Quantum energy of scalar vibrations on a three-dimensional net with coordination 3 and 5 at T = 1/4

The infinite net has sites A, B, C and D in each cell (r₁,r₂,r₃). The bonds are A–B, A–C, A–C(0,0,−1), A–D, A–D(0,0,−1), B–C(0,1,0), B–D(−1,0,0) and their translates, where a bare letter means cell 0. Each site has one displacement u, with mass 1. Bonds have energy ½κ(u − u′)², with κ = 1 on every bond. With ħ and Boltzmann's constant 1, bound W, the excess of the quantum over the classical mean energy per mode.

Bounds are rounded outwards (lower ones down, upper ones up), and the gaps between them come from the printed numbers.

W is the mean of g = T(y coth y − 1), y = 2√x, over the eigenvalues x = ω² of D, the matrix of force constants. As a sum of 2Tx/(x + ν²) over Matsubara frequencies ν, g(x) has derivatives of alternating sign. The absolute entries of D map the site weights (2, 1, 1, 1) to (15, 7, 8, 8), at most 8 times as much, so x ≤ 8.

Summing the squares in a row of Dᵏ gives the diagonal of D²ᵏ.
At A, D²: 5² + 5×1² = 30; D⁴: 30² + 5×8² + 2×2² + 6×1² = 1234; D⁶: 190² + 4×57² + 56² + 2×26² + 6×11² + 6×2² + 12×1² = 54346; D⁸: 1234² + 4×398² + 380² + 2×250² + 4×92² + 2×91² + 6×32² + 8×16² + 4×14² + 2×4² + 4×3² + 12×2² + 20×1² = 2485302.
At B, D²: 3² + 3×1² = 12; D⁴: 12² + 8² + 2×6² + 8×1² = 288; D⁶: 2×56² + 2×32² + 8×11² + 4×2² + 16×1² = 9320; D⁸: 380² + 288² + 2×174² + 8×92² + 2×32² + 2×28² + 16×14² + 2×4² + 10×2² + 20×1² = 362452.
At C and D, D²: 3² + 3×1² = 12; D⁴: 12² + 2×8² + 6² + 2² + 8×1² = 320; D⁶: 58² + 2×57² + 32² + 22² + 7×11² + 9² + 3×2² + 14×1² = 12324; D⁸: 2×398² + 320² + 182² + 174² + 4×93² + 2×92² + 91² + 61² + 2×32² + 28² + 14×14² + 2×3² + 13×2² + 16×1² = 551796.

For k = 0, 1, …, the moments mₖ = ⟨xᵏ⟩ begin 1, 7/2, 33/2, 181/2, 1081/2, 6797/2, 44157/2, 293153/2. The means of (8 − x)xᵏ begin 9/2, 23/2, 83/2, 367/2, 1851/2, 10219/2.

A Gauss, Radau or Lobatto rule replaces the spectrum by a few weighted nodes with the same moments up to order K, fixing none, one or both ends of x's range as nodes. The others are the roots of a polynomial that is orthogonal under the weight which vanishes at those ends. The rule integrates a Hermite interpolant of g, whose remainder has one sign, so rules with a node at 0 give lower bounds and the others upper bounds.
K = 1: Lobatto gives (9/16) g(0) + (7/16) g(8), so W ≥ 0.509.
   Gauss gives g(7/2), so W ≤ 0.687.
K = 2: Radau gives (17/66) g(0) + (49/66) g(33/7), so W ≥ 0.620.
   Radau gives (81/98) g(23/9) + (17/98) g(8) ≈ 0.4562 + 0.2020, so W ≤ 0.659.
K = 3: Lobatto gives (109/664) g(0) + 0.7257 g(83/23) + (89/808) g(8) ≈ 0 + 0.5086 + 0.1282, so W ≥ 0.636.
   Gauss, from the roots of 17x² − 131x + 178, gives 0.5844 g(1.761) + 0.4156 g(5.944) ≈ 0.246 + 0.403, so W ≤ 0.649.
K = 4: Radau, from the roots of 89x² − 797x + 1456, gives (135/1456) g(0) + 0.60005 g(2.557) + 0.30723 g(6.398) ≈ 0 + 0.3313 + 0.3118, so W ≥ 0.6431.
   Radau, from the roots of 109x² − 697x + 776, gives 0.467621 g(1.43568) + 0.47034 g(4.9588) + (135/2176) g(8) ≈ 0.167929 + 0.406242 + 0.072230, so W ≤ 0.6465.
K = 5: Lobatto, from the roots of 97x² − 757x + 1184, gives (81/1184) g(0) + 0.53212 g(2.1643) + 0.359052 g(5.63985) + (27/668) g(8) ≈ 0 + 0.26057 + 0.33665 + 0.04706, so W ≥ 0.6442.
   Gauss, from the roots of 5x³ − 57x² + 176x − 128, gives 0.31615 g(1.0535) + 0.46007 g(3.6040) + 0.22378 g(6.7425) ≈ 0.08865 + 0.32213 + 0.23461, so W ≤ 0.6454.
K = 6: Radau, from the roots of 576x³ − 7225x² + 26173x − 25520, gives 0.03915 g(0) + 0.38671 g(1.5711) + 0.3805 g(4.109) + 0.193629 g(6.86351) ≈ 0 + 0.14892 + 0.29076 + 0.20524, so W ≥ 0.64492.
   Radau, from the roots of 864x³ − 9043x² + 25255x − 16376, gives 0.268578 g(0.931423) + 0.453697 g(3.22481) + 0.2574525 g(6.310205) + 0.020272 g(8) ≈ 0.068034 + 0.294564 + 0.259027 + 0.023602, so W ≤ 0.64523.

Gaps are relative to the last row's midpoint, W ≈ 0.645, and some odd K are skipped.
K | W ≥ | W ≤ | gap/W
6 | 0.64492 | 0.64523 | 0.048%
7 | 0.64503 | 0.64514 | 0.017%
8 | 0.645080 | 0.645114 | 0.0053%
10 | 0.6450962 | 0.6450999 | 0.00057%
12 | 0.64509777 | 0.64509817 | 6.2×10⁻⁵%
These rules and 16 exact moments took 0.09 s. The Wigner–Kirkwood series begins 7/6 − 22/15 + 2896/945 − 34592/4725 ≈ −4.557, with growing terms. Over a range of T, K = 8 gives:
T | W ≥ | W ≤
1 | 0.271356 | 0.271357
1/2 | 0.460572 | 0.460573
1/4 | 0.645080 | 0.645114
1/8 | 0.76286 | 0.76357
1/16 | 0.8240 | 0.8259

Taking diagonal elements on D alone, with moments 1, 3, 12, 58, 320, 1930, …, bounds its kinetic energy per coordinate: 0.41736688 ≤ ⟨p²/2m⟩ ≤ 0.41736706, where classically it is 1/8.